Staging in an intercalation compound, with V₂, V₃, V₄, V₅, W and μ

Each gallery of an infinite layered host is empty or full, n = 0 or 1, and full galleries must be at least 2 apart. The energy is the sum over i of w = V₂nᵢ₋₂nᵢ + V₃nᵢ₋₃nᵢ + V₄nᵢ₋₄nᵢ + V₅nᵢ₋₅nᵢ + Wnᵢ₋₄nᵢ₋₂nᵢ − μnᵢ. Bound the least energy per gallery, E₀, over all sequences, for (V₂, V₃, V₄, V₅, W, μ) = (3, 5, 4, −2, −3, 3), (4, 3, 2, 3, 2, 6) and (6, 4, 2, 2, 3, 14).

A sequence is a walk v → v′ on 13 states, the last five symbols, and w(x) is the cost of appending x, with × if that is forbidden. For any function u, u(v′) − u(v) telescopes, so E₀ ≥ min [w + u(v′) − u(v)] over all steps. Any cycle's mean cost is an upper bound, and the best u reaches the minimum mean cycle.

For (3, 5, 4, −2, −3, 3), no step is cheaper than appending 1 to 10000, so E₀ ≥ −2 − 3 = −5. Howard's policy iteration chooses one step p from each state, at first the cheapest. It keeps the best cycle, reroutes the states that miss it, and solves u(v) = w − (cycle mean) + u(v′) along p. The next round takes the steps of least w + u(v′). The table gives each round's p, after rerouting, and its u.

v | w(0) | w(1) | p₁ | u₁
00000 | 0 | −3 | 1 | −2
00001 | 0 | × | 0 | 0
00010 | 0 | 0 | 0 | −1
00100 | 0 | 2 | 0 | −2
00101 | 0 | × | 0 | 0
01000 | 0 | 1 | 0 | −3
01001 | 0 | × | 0 | 0
01010 | 0 | 1 | 0 | −1
10000 | 0 | −5 | 1 | −4
10001 | 0 | × | 0 | 0
10010 | 0 | −2 | 1 | −1
10100 | 0 | 0 | 0 | −2
10101 | 0 | × | 0 | 0

Round 1: repeating (00001) gives E₀ ≤ −1. Take u = u₁. Then no excess Δ = w + u(v′) − u(v) + 1 is negative:

v | u | Δ(0) | Δ(1)
00000 | −2 | 1 | 0
00001 | 0 | 0 | ×
00010 | −1 | 0 | 2
00100 | −2 | 0 | 5
00101 | 0 | 0 | ×
01000 | −3 | 0 | 5
01001 | 0 | 0 | ×
01010 | −1 | 0 | 3
10000 | −4 | 3 | 0
10001 | 0 | 0 | ×
10010 | −1 | 0 | 0
10100 | −2 | 0 | 3
10101 | 0 | 0 | ×

Δ vanishes along 00001 → 00010 → 00100 → 01000 → 10000 → 00001, which repeats (00001), which is stage 5, so E₀ = (V₅ − μ)/5 = −1. No other cycle ties. A cheapest fault, …(00001) 0100001 (00001)…, pays 2 on 00010 → 00101. Now vary μ alone. As E₀ is concave, certificates at the crossings and limits (not shown) prove the whole table.

a ground state | E₀ | range
(0) | 0 | μ ≤ −2
(00001) | (−2 − μ)/5 | −2 ≤ μ ≤ 6
(00101) | (4 − 2μ)/5 | 6 ≤ μ ≤ 12
(01) | (4 − μ)/2 | μ ≥ 12

For (4, 3, 2, 3, 2, 6), no step is cheaper than appending 1 to 00000, so E₀ ≥ −6.

v | w(0) | w(1) | p₁ | u₁ | p₂ | u₂
00000 | 0 | −6 | 1 | −4 | 1 | −4
00001 | 0 | × | 0 | 1 | 0 | 1
00010 | 0 | −2 | 1 | 0 | 1 | 0
00100 | 0 | −3 | 0 | −1 | 0 | −1
00101 | 0 | × | 0 | 1 | 0 | 1
01000 | 0 | −4 | 1 | −2 | 1 | −2
01001 | 0 | × | 0 | 1 | 0 | 1
01010 | 0 | 2 | 0 | 0 | 0 | 0
10000 | 0 | −3 | 1 | −1 | 0 | −3
10001 | 0 | × | 0 | 1 | 0 | 1
10010 | 0 | 1 | 0 | 0 | 0 | 0
10100 | 0 | 0 | 0 | −1 | 0 | −1
10101 | 0 | × | 0 | 1 | 0 | 1

Gaps are relative to the full range of the energy per gallery, from the minimum to the maximum mean cycle, 2.
Round 1: repeating (100010) gives E₀ ≤ −1. The worst step, 10000 → 00000, gives E₀ ≥ −4 + 1 = −3, a gap of 100%.
Round 2: repeating (100010) gives E₀ ≤ −1. Take u = u₂. Then no excess Δ = w + u(v′) − u(v) + 1 is negative:

v | u | Δ(0) | Δ(1)
00000 | −4 | 1 | 0
00001 | 1 | 0 | ×
00010 | 0 | 0 | 0
00100 | −1 | 0 | 0
00101 | 1 | 0 | ×
01000 | −2 | 0 | 0
01001 | 1 | 0 | ×
01010 | 0 | 0 | 4
10000 | −3 | 0 | 2
10001 | 1 | 0 | ×
10010 | 0 | 0 | 3
10100 | −1 | 0 | 3
10101 | 1 | 0 | ×

Δ vanishes along 01001 → 10010 → 00100 → 01001, which repeats (001), which is stage 3, so E₀ = (V₃ − μ)/3 = −1. Other cycles, such as (0001), (000001) and (000101), have no excess either. In all, 15 steps on 12 states lie on such cycles. The largest eigenvalue of their adjacency matrix is the root 1.3582 of x¹¹ − x⁸ − x⁷ − 2x⁵ − x³ + x² + 1, whose logarithm, 0.306, is the residual entropy per gallery. Now vary μ alone.

a ground state | E₀ | range
(0) | 0 | μ ≤ 0
(000001) | −μ/6 | 0 ≤ μ ≤ 6
(001) | (3 − μ)/3 | 6 ≤ μ ≤ 18
(01) | (8 − μ)/2 | μ ≥ 18

For (6, 4, 2, 2, 3, 14), no step is cheaper than appending 1 to 00000, so E₀ ≥ −14.

v | w(0) | w(1) | p₁ | u₁ | p₂ | u₂ | p₃ | u₃
00000 | 0 | −14 | 1 | −16 | 1 | −8 | 1 | −22/3
00001 | 0 | × | 0 | −7/2 | 0 | 3 | 0 | 10/3
00010 | 0 | −8 | 1 | −5 | 0 | 0 | 1 | 0
00100 | 0 | −10 | 1 | −10 | 0 | −3 | 0 | −2
00101 | 0 | × | 0 | 3/2 | 0 | 3 | 0 | 14/3
01000 | 0 | −12 | 1 | −14 | 1 | −6 | 1 | −16/3
01001 | 0 | × | 0 | −3/2 | 0 | 3 | 0 | 14/3
01010 | 0 | −3 | 1 | 0 | 0 | 0 | 0 | 4/3
10000 | 0 | −12 | 1 | −14 | 0 | −5 | 1 | −16/3
10001 | 0 | × | 0 | −7/2 | 0 | 3 | 0 | 10/3
10010 | 0 | −6 | 1 | −3 | 0 | 0 | 0 | 4/3
10100 | 0 | −8 | 1 | −8 | 0 | −3 | 0 | −2
10101 | 0 | × | 0 | 3/2 | 0 | 3 | 0 | 14/3

Gaps are relative to the full range, 10/3.
Round 1: repeating (10) gives E₀ ≤ −3/2. The worst step, 01010 → 10100, gives E₀ ≥ −8, a gap of 195%.
Round 2: repeating (0010) gives E₀ ≤ −3. The worst step, 00010 → 00101, gives E₀ ≥ −8 + 3 = −5, a gap of 60%.
Round 3: repeating (100010) gives E₀ ≤ −10/3. Take u = u₃. Then no excess Δ = w + u(v′) − u(v) + 10/3 is negative:

v | u | Δ(0) | Δ(1)
00000 | −22/3 | 10/3 | 0
00001 | 10/3 | 0 | ×
00010 | 0 | 4/3 | 0
00100 | −2 | 0 | 0
00101 | 14/3 | 0 | ×
01000 | −16/3 | 10/3 | 0
01001 | 14/3 | 0 | ×
01010 | 4/3 | 0 | 11/3
10000 | −16/3 | 4/3 | 0
10001 | 10/3 | 0 | ×
10010 | 4/3 | 0 | 2/3
10100 | −2 | 0 | 2
10101 | 14/3 | 0 | ×

Δ vanishes along 01001 → 10010 → 00100 → 01001, which repeats (001), which is stage 3, so E₀ = (V₃ − μ)/3 = −10/3. The only other such cycle, (000101), shares no state with it, so there is no residual entropy. Now vary μ alone.

a ground state | E₀ | range
(0) | 0 | μ ≤ 0
(000001) | −μ/6 | 0 ≤ μ ≤ 6
(0001) | (2 − μ)/4 | 6 ≤ μ ≤ 10
(001) | (4 − μ)/3 | 10 ≤ μ ≤ 22
(00101) | (14 − 2μ)/5 | 22 ≤ μ ≤ 27
(01) | (11 − μ)/2 | μ ≥ 27